Rydberg blockade on a king's graph with vacancies (20 atoms), at detuning Δ = −1

20 atoms sit on a square grid of spacing 1 (dots are empty):
  1  2  3  4  5
  .  6  7  8  9
  .  .  . 10  .
 11 12 13 14 15
 16 17 18 19 20
A radius of 1.6 blockades 45 pairs. No such pair may be doubly excited. In units of half the Rabi frequency, H = −Σ σˣᵢ − Δk on the allowed configurations, where k counts excited atoms and Δ = −1. Bound the lowest energy E₀.

Bounds, including those on Hψ/ψ, ⟨k⟩ and the cliques' levels, are rounded outwards (lower ones down, upper ones up). Widths come from the printed bounds.

Keeping the blockade only inside the cliques {1}, {2,3,6,7}, {4,5,8,9}, {10,13}, {11,12,16,17}, {14,15,19,20}, {18} enlarges the space, which can only lower the energy. Each clique is then a superatom whose drive grows as √size, with lowest level −(−1 + √(1 + 4×4))/2 > −1.562, −(−1 + √(1 + 4×2))/2 = −1 and −(−1 + √(1 + 4×1))/2 > −0.619, so E₀ ≥ −4×1.562 − 1 − 2×0.619 = −8.486.

Off-diagonal elements are ≤ 0, so E₀ ≥ min Hψ/ψ for any ψ > 0 (Barta). The N(k) configurations with k excitations leave at most F(k) atoms free to be excited. Take ψ = 0.44ᵏ. Then Hψ/ψ (last column) is lowest for an excited set that leaves the most free:
k | N | such a set | its free atoms | F | −k/0.44 + k − 0.44F ≥
0 | 1 | {} | {1…20} | 20 | −8.8
1 | 20 | {1} | {3,4,5,7…20} | 17 | −8.76
2 | 145 | {1,3} | {5,9…20} | 13 | −8.27
3 | 469 | {1,3,5} | {10…20} | 11 | −8.66
4 | 669 | {1,3,5,10} | {11,12,16…20} | 7 | −8.18
5 | 347 | {1,3,5,10,20} | {11,12,16,17,18} | 5 | −8.57
6 | 59 | {1,3,5,10,18,20} | {11,16} | 2 | −8.52
7 | 2 | {1,3,5,10,11,18,20} | {} | 0 | −8.91
So this ψ gives E₀ ≥ −8.91. From above, ψ = 0.35ᵏ weights the rows by N×0.1225ᵏ, mostly k = 0 (15.0%), k = 1 (36.9%), k = 2 (32.7%), k = 3 (13.0%) and k = 4 (2.3%). The unrounded weights give ⟨k⟩ ≥ 1.510, so E₀ ≤ −(−1 + 2/0.35)⟨k⟩ ≤ −7.11.

Now let ψ be any function of k. Barta gives E₀ ≥ −8.5 if every ratio r(k) = ψ(k+1)/ψ(k) has F(k)r(k) ≤ 8.5 + k − k/r(k−1). Rounding each down:
  r(0) = 8.5/20 → 0.425
  r(1) = (8.5 + 1 − 1/0.425)/17 → 0.42
  r(2) = (8.5 + 2 − 2/0.42)/13 → 0.441
  r(3) = (8.5 + 3 − 3/0.441)/11 → 0.427
  r(4) = (8.5 + 4 − 4/0.427)/7 → 0.447
  r(5) = (8.5 + 5 − 5/0.447)/5 → 0.462
  r(6) = (8.5 + 6 − 6/0.462)/2 → 0.756
and finally 8.5 + 7 − 7/0.756 ≈ 6.2 ≥ 0. This is a tridiagonal eigenproblem with squared off-diagonals (k+1)F(k) = 20, 34, 39, 44, 35, 30, 14. Rayleigh's upper bound replaces F(k) by its mean (k+1)N(k+1)/N(k), giving 20, 2²×145/20 ≈ 29.0, 3²×469/145 ≈ 29.1, 4²×669/469 ≈ 22.8, 5²×347/669 ≈ 13.0, 6²×59/347 ≈ 6.12, 7²×2/59 ≈ 1.66.

Barta's and Rayleigh's bounds, each optimized separately, with parameters counted after symmetry and widths relative to the 7.213 that driving provably gains:
  ψ(k), from the two tridiagonal eigenvalues (7 parameters): [−8.4927, −7.1378], 19%
  a factor per excited atom (17 parameters, 0.1 s): [−8.0767, −7.2009], 12%
  × a function of k (23 parameters, 0.1 s): [−7.7491, −7.2032], 7.6%
  × a factor per free atom (36 parameters, 0.3 s): [−7.2576, −7.2128], 0.62%
  × pair factors at distance 2 in the blockade graph (61 parameters, 0.9 s): [−7.2403, −7.2128], 0.38%
  eigenvector (all 1712 configurations): [−7.2131, −7.2130]

Eigenvectors also give E₀ ≥ −6.8048 at Δ = −1.25 and −7.6589 at −0.75. By concavity in Δ, the ground state's ⟨k⟩ lies between 4(7.213 − 6.8048) = 1.6328 and 4(7.6589 − 7.213) = 1.7836.